Order of two Bloch levels at S in an orthorhombic lattice with space group Pban

A particle in the infinite continuum has H = −∇² + V, with

V = −2.5 C₁ + 2 C₂ + 2.5 C₃
C₁ = sin x sin y
C₂ = sin x sin y cos z
C₃ = sin 2x cos y sin z

The coordinates are the phases bᵢ·r of the cell's reciprocal basis, so ∇² = ∂x² + 1.5∂y² + 0.5∂z², with energies in units of ħ²b₁²/2m. Reciprocal vectors G = (h, j, l) have integer entries, and |G|² = h² + 1.5j² + 0.5l².

At Bloch vector k = (1/2, 1/2, 0), sector A is even under (x, y, z) → (−x + π, −y + π, z), and odd under (x, −y + π, −z). Sector B is odd under (−x + π, −y + π, z) and (x + π, y + π, −z). Bound their lowest levels, E_A and E_B, and Δ = E_B − E_A.

Bounds are rounded outwards (lower ones down, upper ones up), and each term in a sum's upper bound is rounded up. Percentages, and bounds on Δ for this V, come from the printed numbers.

Term by term V ≥ −(2.5×1 + 2×1 + 2.5×1) = −7, and subdividing the cell proves V ≥ v = −4.51.

Sector A has symmetrized waves of kinetic energy 0.625, 1.125, 1.125, …, of which twelve are needed.

function | kinetic energy t | mean square
f₁ = sin(x/2 + y/2) − cos(x/2 − y/2) | 0.625 | 1
f₂ = sin(x/2 + y/2) cos z − cos(x/2 − y/2) cos z | 1.125 | 1/2
f₃ = cos(3x/2 + y/2) + sin(3x/2 − y/2) | 2.625 | 1
f₄ = cos(3x/2 + y/2) cos z + sin(3x/2 − y/2) cos z | 3.125 | 1/2
f₅ = cos(3x/2 + y/2) sin z − sin(3x/2 − y/2) sin z | 3.125 | 1/2
f₆ = cos(x/2 + 3y/2) − sin(x/2 − 3y/2) | 3.625 | 1
f₇ = cos(x/2 + 3y/2) cos z − sin(x/2 − 3y/2) cos z | 4.125 | 1/2
f₈ = sin(3x/2 + 3y/2) + cos(3x/2 − 3y/2) | 5.625 | 1
f₉ = sin(3x/2 + 3y/2) sin z − cos(3x/2 − 3y/2) sin z | 6.125 | 1/2
f₁₀ = sin(3x/2 + 3y/2) cos z + cos(3x/2 − 3y/2) cos z | 6.125 | 1/2
f₁₁ = sin(5x/2 + y/2) sin z + cos(5x/2 − y/2) sin z | 7.125 | 1/2
f₁₂ = cos(5x/2 + 3y/2) sin z + sin(5x/2 − 3y/2) sin z | 10.125 | 1/2

C₁f₁ = (1/4) f₁ + (1/4) f₃ + (1/4) f₆ − (1/4) f₈
C₂f₁ = (1/4) f₂ + (1/4) f₄ + (1/4) f₇ − (1/4) f₁₀
C₃f₁ = (1/4) f₅ − (1/4) f₉ − (1/4) f₁₁ − (1/4) f₁₂
Vf₁ = −0.625 f₁ + 0.5 f₂ − 0.625 f₃ + 0.5 f₄ + 0.625 f₅ − 0.625 f₆ + 0.5 f₇ + 0.625 f₈ − 0.625 f₉ − 0.5 f₁₀ − 0.625 f₁₁ − 0.625 f₁₂

So f₁ has energy θ = 0.625 − 0.625 = 0, and squared couplings (after normalization) w₂ = 0.5²/2 = 0.125, w₃ = 0.625² = 0.390625, w₄ = 0.5²/2 = 0.125, w₅ = 0.625²/2 = 0.1953125, w₆ = 0.625² = 0.390625, w₇ = 0.5²/2 = 0.125, w₈ = 0.625² = 0.390625, w₉ = 0.625²/2 = 0.1953125, w₁₀ = 0.5²/2 = 0.125, w₁₁ = 0.625²/2 = 0.1953125 and w₁₂ = 0.625²/2 = 0.1953125. W = V − v is nonnegative with mean 3.885 in f₁, so Cauchy–Schwarz gives W ≥ |Wf₁⟩⟨Wf₁|/⟨f₁, Wf₁⟩ (Aronszajn). This rank-one term lifts the lowest level of −∇² + v from −3.885 to at least E, for any E between that and the next level, −3.385, at which Σ w/(t + v − E) ≤ 3.885²/(E + 3.885) − 3.885. At E = −3.39 the left side is 0.125/0.005 + 0.390625/1.505 + 0.3203125/2.005 + 0.390625/2.505 + 0.125/3.005 + 0.390625/4.505 + 0.3203125/5.005 + 0.1953125/6.005 + 0.1953125/9.005 ≤ 25.000 + 0.260 + 0.160 + 0.156 + 0.042 + 0.087 + 0.064 + 0.033 + 0.022 = 25.824 and the right is at least 26.606, so E_A ≥ −3.39. V averages −0.625 in f₂, so f₁ + u f₂ has energy (0.5 u + 0.25 u²)/(1 + 0.5 u²), and u = −0.73 gives E_A ≤ −0.18.

Sector B starts at t = 0.625, 1.125, 1.125, …, of which twelve are needed.

function | t | mean square
g₁ = cos(x/2 + y/2) | 0.625 | 1/2
g₂ = cos(x/2 + y/2) cos z | 1.125 | 1/4
g₃ = cos(3x/2 − y/2) | 2.625 | 1/2
g₄ = sin(3x/2 + y/2) sin z | 3.125 | 1/4
g₅ = cos(3x/2 − y/2) cos z | 3.125 | 1/4
g₆ = cos(x/2 − 3y/2) | 3.625 | 1/2
g₇ = cos(x/2 − 3y/2) cos z | 4.125 | 1/4
g₈ = cos(3x/2 + 3y/2) | 5.625 | 1/2
g₉ = cos(3x/2 + 3y/2) cos z | 6.125 | 1/4
g₁₀ = sin(3x/2 − 3y/2) sin z | 6.125 | 1/4
g₁₁ = sin(5x/2 − y/2) sin z | 7.125 | 1/4
g₁₂ = sin(5x/2 + 3y/2) sin z | 10.125 | 1/4

C₁g₁ = −(1/4) g₁ + (1/4) g₃ + (1/4) g₆ − (1/4) g₈
C₂g₁ = −(1/4) g₂ + (1/4) g₅ + (1/4) g₇ − (1/4) g₉
C₃g₁ = (1/4) g₄ + (1/4) g₁₀ + (1/4) g₁₁ + (1/4) g₁₂
Vg₁ = 0.625 g₁ − 0.5 g₂ − 0.625 g₃ + 0.625 g₄ + 0.5 g₅ − 0.625 g₆ + 0.5 g₇ + 0.625 g₈ − 0.5 g₉ + 0.625 g₁₀ + 0.625 g₁₁ + 0.625 g₁₂

Here θ = 0.625 + 0.625 = 1.25, and w₂ = 0.5²/2 = 0.125, w₃ = 0.625² = 0.390625, w₄ = 0.625²/2 = 0.1953125, w₅ = 0.5²/2 = 0.125, w₆ = 0.625² = 0.390625, w₇ = 0.5²/2 = 0.125, w₈ = 0.625² = 0.390625, w₉ = 0.5²/2 = 0.125, w₁₀ = 0.625²/2 = 0.1953125, w₁₁ = 0.625²/2 = 0.1953125 and w₁₂ = 0.625²/2 = 0.1953125. Now W has mean 5.135, and E = −3.39 lies between −3.885 and −3.385. The sum is 0.125/0.005 + 0.390625/1.505 + 0.3203125/2.005 + 0.390625/2.505 + 0.125/3.005 + 0.390625/4.505 + 0.3203125/5.005 + 0.1953125/6.005 + 0.1953125/9.005 ≤ 25.000 + 0.260 + 0.160 + 0.156 + 0.042 + 0.087 + 0.064 + 0.033 + 0.022 = 25.824, against 5.135²/0.495 − 5.135 ≥ 48.134, so E_B ≥ −3.39. V averages 0.625 in g₂, so g₁ + u g₂ has energy (1.25 − 0.5 u + 0.875 u²)/(1 + 0.5 u²), and u = 0.73 gives E_B ≤ 1.07.

So far −3.21 ≤ Δ ≤ 4.46, which leaves the order open. Now let P project on a sector's n functions of least kinetic energy, listed above or not. Ritz's upper bound ignores the rest. Schur's lower bound keeps the couplings to them, but lowers V to −4.51 among them. Aronszajn's lowers W = V + 4.51 ≥ 0 to WP(PWP)⁻¹PW, and also bounds the second level, which Temple's inequality needs.

sector | n | Ritz (upper) | Schur | Aronszajn | Temple | (upper − best lower)/splitting | time
A | 1 | 0.00 | −3.44 | −3.39 | no bound | 212% | 6 ms
A | 3 | −0.18 | −2.49 | −2.12 | no bound | 121% | 4 ms
A | 8 | −0.50 | −2.07 | −1.64 | no bound | 71% | 6 ms
A | 18 | −0.89 | −1.20 | −1.16 | −3.13 | 17% | 7 ms
A | 41 | −1.031 | −1.057 | −1.055 | −1.323 | 1.5% | 12 ms
A | 93 | −1.04820 | −1.04925 | −1.04920 | −1.07075 | 0.063% | 31 ms
A | 213 | −1.049039 | −1.049056 | −1.049056 | −1.049601 | 0.0011% | 0.1 s
B | 1 | 1.25 | −3.42 | −3.39 | no bound | 291% | 4 ms
B | 3 | 1.07 | −2.17 | −1.96 | no bound | 190% | 4 ms
B | 8 | 0.87 | −1.33 | −1.02 | no bound | 118% | 5 ms
B | 18 | 0.72 | 0.13 | 0.24 | no bound | 30% | 7 ms
B | 41 | 0.563 | 0.540 | 0.541 | −0.029 | 1.4% | 11 ms
B | 93 | 0.5490 | 0.5477 | 0.5477 | 0.4854 | 0.081% | 27 ms
B | 213 | 0.547982 | 0.547961 | 0.547961 | 0.546299 | 0.0013% | 0.1 s

Hence 1.597000 ≤ Δ ≤ 1.597038, and A is lower. Among all the levels at this k (uncertified), E_A is shared by bands 1 and 2 and E_B is shared by bands 7 and 8.

First-order perturbation theory gives Δ = 1.25. Second order gives 0 − 0.125/0.5 − 0.390625/2 − 0.3203125/2.5 − 0.390625/3 − 0.125/3.5 − 0.390625/5 − 0.3203125/5.5 − 0.1953125/6.5 − 0.1953125/9.5 ≈ −0.926 for A, which is provably too high, by about 7.7% of |Δ|. For B it gives 1.25 − 0.125/0.5 − 0.390625/2 − 0.3203125/2.5 − 0.390625/3 − 0.125/3.5 − 0.390625/5 − 0.3203125/5.5 − 0.1953125/6.5 − 0.1953125/9.5 ≈ 0.324, which is provably too low, by about 14% of |Δ|.

By Hellmann–Feynman, ⟨C⟩ is a level's slope in that term's amplitude. The means in the converged states are uncertified, and the last column is proved.

term | mean in f₁ | in state A | in g₁ | in state B | Δ without the term
C₁ | 1/4 | 0.59 | −1/4 | 0.09 | [−0.000001, 0.000001]
C₂ | 0 | −0.45 | 0 | −0.08 | [1.09, 1.10]
C₃ | 0 | −0.04 | 0 | −0.18 | [1.75, 1.76]